Ground-state bootstrap of an anharmonic well in a magnetic field

A spinless particle of unit mass and charge moves in ℝ², with ħ = 1, in a uniform field B = 4 across the plane. H = ½(p − A)² + V, with A = ½B(−y, x) and
  V = −(x² + y²) − (x² + y²)² − 0.5x²y² + 0.5(x² + y²)³ − x.
Bound the ground energy E₀ on both sides.

Bounds, including those on V and trial energies, are rounded outwards (lower ones down, upper ones up). Widths, growth factors and percentages come from the printed numbers, and keep two significant digits.

Expanded,
  H = 0.5p_x² + 0.5p_y² − 2xp_y + 2yp_x + 0.5x⁶ + 1.5x⁴y² + 1.5x²y⁴ + 0.5y⁶ − x⁴ − 2.5x²y² − y⁴ + x² + y² − x.
Means are averaged over the symmetry y → −y with complex conjugation. The equations of motion are
  i[H, x] = p_x + 2y
  i[H, y] = p_y − 2x
  i[H, p_x] = 2p_y − 3x⁵ − 6x³y² − 3xy⁴ + 4x³ + 5xy² − 2x + 1
  i[H, p_y] = −2p_x − 3x⁴y − 6x²y³ − 3y⁵ + 5x²y + 4y³ − 2y
and stationarity gives
  O = y: ⟨p_y⟩ − 2⟨x⟩ = 0
  O = p_x: 2⟨p_y⟩ − 3⟨x⁵⟩ − 6⟨x³y²⟩ − 3⟨xy⁴⟩ + 4⟨x³⟩ + 5⟨xy²⟩ − 2⟨x⟩ + 1 = 0
  O = xy: ⟨xp_y⟩ + ⟨yp_x⟩ − 2⟨x²⟩ + 2⟨y²⟩ = 0
  O = xp_x: ⟨p_x²⟩ + 2⟨xp_y⟩ + 2⟨yp_x⟩ − 3⟨x⁶⟩ − 6⟨x⁴y²⟩ − 3⟨x²y⁴⟩ + 4⟨x⁴⟩ + 5⟨x²y²⟩ − 2⟨x²⟩ + ⟨x⟩ = 0
  O = yp_y: ⟨p_y²⟩ − 2⟨xp_y⟩ − 2⟨yp_x⟩ − 3⟨x⁴y²⟩ − 6⟨x²y⁴⟩ − 3⟨y⁶⟩ + 5⟨x²y²⟩ + 4⟨y⁴⟩ − 2⟨y²⟩ = 0
No operator lowers the ground energy, so ⟨O†[H, O]⟩ ≥ 0:
  O = x − iy: −⟨xp_y⟩ + ⟨yp_x⟩ + 2⟨x²⟩ + 2⟨y²⟩ + 1 ≥ 0
  O = p_x + ip_y: −2⟨p_x²⟩ − 2⟨p_y²⟩ + 3⟨x⁵p_y⟩ − 3⟨x⁴yp_x⟩ + 6⟨x³y²p_y⟩ − 6⟨x²y³p_x⟩ + 3⟨xy⁴p_y⟩ − 3⟨y⁵p_x⟩ − 4⟨x³p_y⟩ + 5⟨x²yp_x⟩ − 5⟨xy²p_y⟩ + 4⟨y³p_x⟩ + 2⟨xp_y⟩ − 2⟨yp_x⟩ − ⟨p_y⟩ + 9⟨x⁴⟩ + 18⟨x²y²⟩ + 9⟨y⁴⟩ − 8.5⟨x²⟩ − 8.5⟨y²⟩ + 2 ≥ 0
  O = p_x − ip_y: 2⟨p_x²⟩ + 2⟨p_y²⟩ − 3⟨x⁵p_y⟩ + 3⟨x⁴yp_x⟩ − 6⟨x³y²p_y⟩ + 6⟨x²y³p_x⟩ − 3⟨xy⁴p_y⟩ + 3⟨y⁵p_x⟩ + 4⟨x³p_y⟩ − 5⟨x²yp_x⟩ + 5⟨xy²p_y⟩ − 4⟨y³p_x⟩ − 2⟨xp_y⟩ + 2⟨yp_x⟩ + ⟨p_y⟩ + 9⟨x⁴⟩ + 18⟨x²y²⟩ + 9⟨y⁴⟩ − 8.5⟨x²⟩ − 8.5⟨y²⟩ + 2 ≥ 0
  O = p_x − ix: −⟨p_x²⟩ + 2⟨xp_y⟩ − 2⟨yp_x⟩ − 3⟨x⁶⟩ − 6⟨x⁴y²⟩ − 3⟨x²y⁴⟩ + 11.5⟨x⁴⟩ + 14⟨x²y²⟩ + 1.5⟨y⁴⟩ − 8⟨x²⟩ − 2.5⟨y²⟩ + ⟨x⟩ + 1.5 ≥ 0
  O = p_y − iy: −⟨p_y²⟩ + 2⟨xp_y⟩ − 2⟨yp_x⟩ − 3⟨x⁴y²⟩ − 6⟨x²y⁴⟩ − 3⟨y⁶⟩ + 1.5⟨x⁴⟩ + 14⟨x²y²⟩ + 11.5⟨y⁴⟩ − 2.5⟨x²⟩ − 8⟨y²⟩ + 1.5 ≥ 0
Products of x and p are Weyl-ordered.

The lowest Landau level and V ≥ −3.615, which a sum of squares proves, give E₀ ≥ −1.615.

By themselves, squares O†O with O above weight 3 add nothing, since their leading terms can't cancel. They count in the rows that impose both ⟨O†O⟩ ≥ 0 and ⟨O†[H, O]⟩ ≥ 0. The weights are 1 for x and y and 3 for each momentum. The table has the least and greatest ⟨H⟩ that the constraints allow, for all O up to a weight, from exactly checked semidefinite duals. The width between them is relative to E₀ − min V ≈ 3.38.

constraints | free moments | lower | upper | width | seconds
squares only | 27 | −0.35 | none | — | 0.02
both, weight 3 | 27 | −0.35 | 1.76 | 0.62 | 0.09
both, weight 4 | 48 | −0.245 | 0.65 | 0.26 | 0.3
both, weight 5 | 76 | −0.23258 | −0.156 | 0.023 | 1
both, weight 6 | 106 | −0.231904 | −0.2288 | 9.2×10⁻⁴ | 4
both, weight 7 | 148 | −0.23188188 | −0.231835 | 1.4×10⁻⁵ | 15
both, weight 8 | 202 | −0.23188176 | −0.2318803 | 4.3×10⁻⁷ | 63

A trial state with 46 oscillator states a mode gives E₀ ≤ −0.23188175. With constraints left out at weight 6, each bound's distance from the opposite end of the best interval, [−0.23188176, −0.23188175], grows by the factor in brackets:

restriction | lower | upper
momenta appear in no product | −0.290 (×2600) | 1.55 (×580)
no product of two momenta | −0.231928 (×2.1) | −0.217 (×4.8)
no O above weight 3 mixes variables | −0.245 (×590) | 1.15 (×450)
⟨O†[H, O]⟩ ≥ 0 only to weight 5, stationarity kept | −0.231911 (×1.3) | −0.218 (×4.5)
⟨O†O⟩ only to weight 5 | −0.23207 (×8.5) | −0.212 (×6.5)

With ⟨H⟩ at most the trial state's energy, the constraints bound other means, beside uncertified values.

mean of | certified at weight 6 | an optimum with squares only
L = xp_y − yp_x | [2.35825, 2.35862] | 2.28
x² + y² | [1.50607, 1.50620] | 1.48
x | [0.99395, 0.99412] | 0.97
x² − y² | [0.72560, 0.72605] | 0.68
(x² + y²)² | [2.77553, 2.77585] | 2.78

The trial states (x + iy)ᵐ exp(−(x² + y²)/4v) have energies
  m = 0: 0.25/v + 2v − 8.5v² + 24v³ ≤ 1.313 at v = 0.29
  m = 1: 0.5/v − 2 + 4v − 25.5v² + 96v³ ≤ 0.902 at v = 0.24
  m = 2: 0.75/v − 4 + 6v − 51v² + 240v³ ≤ 0.805 at v = 0.21
  m = 3: 1/v − 6 + 8v − 85v² + 480v³ ≤ 1.007 at v = 0.19
At B = 0, weight 6 and a trial state put the ground energy in [−1.04905, −1.04883], so the diamagnetic shift is in [0.816948, 0.817169]. Keeping the zero-field state adds B²⟨x² + y²⟩/8 ≈ 2.77, which is 240% above the shift's upper bound. In other fields, at weight 6:

B | E₀ | ⟨xp_y − yp_x⟩
2 | [−0.79360, −0.79279] | [0.9830, 0.9846]
6 | [0.4842, 0.4874] | [3.9321, 3.9361]
8 | [1.2900, 1.2928] | [5.6231, 5.6272]